Quantum bond vibrations in a C₁₅H₁₃⁺ skeleton with one six-membered ring and one seven-membered ring

In a Su–Schrieffer–Heeger model without Coulomb terms, 14 π electrons in all, each of spin ½, move on 15 carbon atoms, bonded along 1–2–3–4–5–6–7–8–9–10–11–5, 7–15–14–13–12–8. The one-electron matrix h has −t on each of the 16 bonds, and each t is the coordinate of its own untruncated oscillator, with the potential (t − 1)²/κ and the quantum ω. In units of an unstrained bond's hopping, κ = 1 and ω = 0.2. Enclose the ground energy E, counted from the free oscillators' zero-point energy.

Bounds are rounded outwards (lower ones down, upper ones up), and both terms of a bond's energy are rounded so as to lower it. The tables' gaps come from the printed numbers.

At t = 1, det(x + h) = (x² − 2)(x¹³ − 14x¹¹ + 72x⁹ − 169x⁷ − 2x⁶ + 184x⁵ + 8x⁴ − 84x³ − 8x² + 11x + 2). The occupied Hückel levels are −2.327, −1.925, −1.575, −1.414, −1.181, −0.905, −0.502, which before rounding give −19.659. A Lewis structure that doubles 2–3, 4–5, 6–7, 8–9, 10–11, 12–13, 14–15, at t = 2, gives E ≤ −7·3 = −21.

At any geometry the electrons' energy is at least −tr|X| − μ, with X = h − μ, and tr|X| ≤ tr(A + XA⁻¹X)/2 for every matrix A > 0. That is quadratic in the t's, so H lies above a set of softened harmonic oscillators. For μ = 0 and a diagonal A, each atom adds −A/2. A bond gains −ct², with c the mean of 1/A on its two atoms, and its ground energy is −c/(1 − κc) + (ω/2)(√(1 − κc) − 1).
A = 2.5, as in McClelland's bound, gives E ≥ −15·1.25 − 16(0.6667 + 0.0226) = −29.7788. Better, take A = 1.9 on the one atom with one bond, 2.4 on the eleven atoms with two bonds and 2.8 on the three atoms with three bonds:
one bond of type 1–2: c = 215/456, 1 − κc = 241/456, energy −0.8922 − 0.0274
seven bonds of type 2–2: c = 5/12, 1 − κc = 7/12, energy −0.7143 − 0.0237
seven bonds of type 2–3: c = 65/168, 1 − κc = 103/168, energy −0.6311 − 0.0217
one bond of type 3–3: c = 5/14, 1 − κc = 9/14, energy −0.5556 − 0.0199
So E ≥ −(1·1.9 + 11·2.4 + 3·2.8)/2 − 1·0.9196 − 7·0.738 − 7·0.6528 − 1·0.5755 = −29.5807.

From above, relaxing the bonds to t = 1 + κp, with p the bond order, moves the levels to −3.67, −3.07, −2.62, −2.31, −1.87, −1.56, −1.08, at an elastic cost of 6.385. From the unrounded levels, that determinant gives E ≤ −25.971, and mixing in states with one phonon and one electron–hole pair gives E ≤ −26.092 (30 ms). The unrounded levels' HOMO–LUMO gap goes from 0.726 to 1.494. The tables give upper minus lower bound relative to the upper bound's gain over Hückel, here 6.433. The choice A = |X|, with μ at the Fermi level, makes the inequality exact at one geometry. At the relaxed one its diagonal is 1.81, 2.28, 2.13, 2.13, 2.46, 1.99, 2.46, 2.45, 2.05, 2.20, 2.04, 2.15, 2.19, 2.20, 2.14. The first two rows are worked above, and each later bound is a separate certificate with a full matrix A.
A | E ≥ | gap
a number | −29.7788 | 57%
by number of bonds | −29.5807 | 54%
|X| with every t ≈ 1.61 | −30.864 | 74%
|X| at the relaxed geometry | −26.564 | 7.3%
optimized (40 ms) | −26.543 | 7.0%

At the relaxed geometry the comparison potential touches the true one and is convex, so for classical nuclei that geometry is the global minimum (to 10⁻⁶ in energy). The optimized A leaves frequencies of 0.50, 0.51, 0.53, 0.57, 0.58, 0.59, 0.62, 0.65, 0.67, 0.69, 0.73, 0.75, 0.76, 0.76, 0.78, 0.79 times ω. Against the determinant it loses 0.572, 3.1% of that in the potential's minimum and 96.9% in zero-point energy, while the phonon admixture gains 0.121. Uncertified:
bonds | Hückel p | relaxed t | mean t in the lower bound
1–2 | 0.87 | 1.93 | 1.90
2–3 | 0.48 | 1.35 | 1.38
3–4 | 0.79 | 1.87 | 1.83
4–5 | 0.46 | 1.36 | 1.38
5–6 | 0.60 | 1.63 | 1.61
5–11 | 0.56 | 1.58 | 1.55
6–7 | 0.57 | 1.58 | 1.56
7–8 | 0.48 | 1.50 | 1.48
7–15 | 0.55 | 1.52 | 1.52
8–9 | 0.56 | 1.57 | 1.55
8–12 | 0.56 | 1.52 | 1.53
9–10 | 0.66 | 1.66 | 1.65
10–11 | 0.65 | 1.65 | 1.64
12–13, 14–15 | 0.72 | 1.76 | 1.73
13–14 | 0.60 | 1.54 | 1.55

one change | range of relaxed t | E ≥, relaxed A | E ≥, optimized A | E ≤ | gap
ω = 0.03 | as above | −26.061 | −26.061 | −25.991 | 1.1%
ω = 0.3 | as above | −26.859 | −26.815 | −26.145 | 10%
ω = 0.5 | as above | −27.450 | −27.340 | −26.240 | 17%
ω = 1 | as above | −28.928 | −28.565 | −26.432 | 31%
κ = 0.1 | 1.04 to 1.09 | −20.363 | −20.363 | −20.301 | 9.7%
κ = 0.2 | 1.09 to 1.18 | −21.063 | −21.060 | −20.944 | 9.0%
κ = 0.3 | 1.13 to 1.27 | −21.758 | −21.754 | −21.587 | 8.7%
κ = 1.2 | 1.40 to 2.13 | −27.929 | −27.901 | −27.385 | 6.7%
κ = 1.5 | 1.46 to 2.43 | −29.983 | −29.938 | −29.330 | 6.3%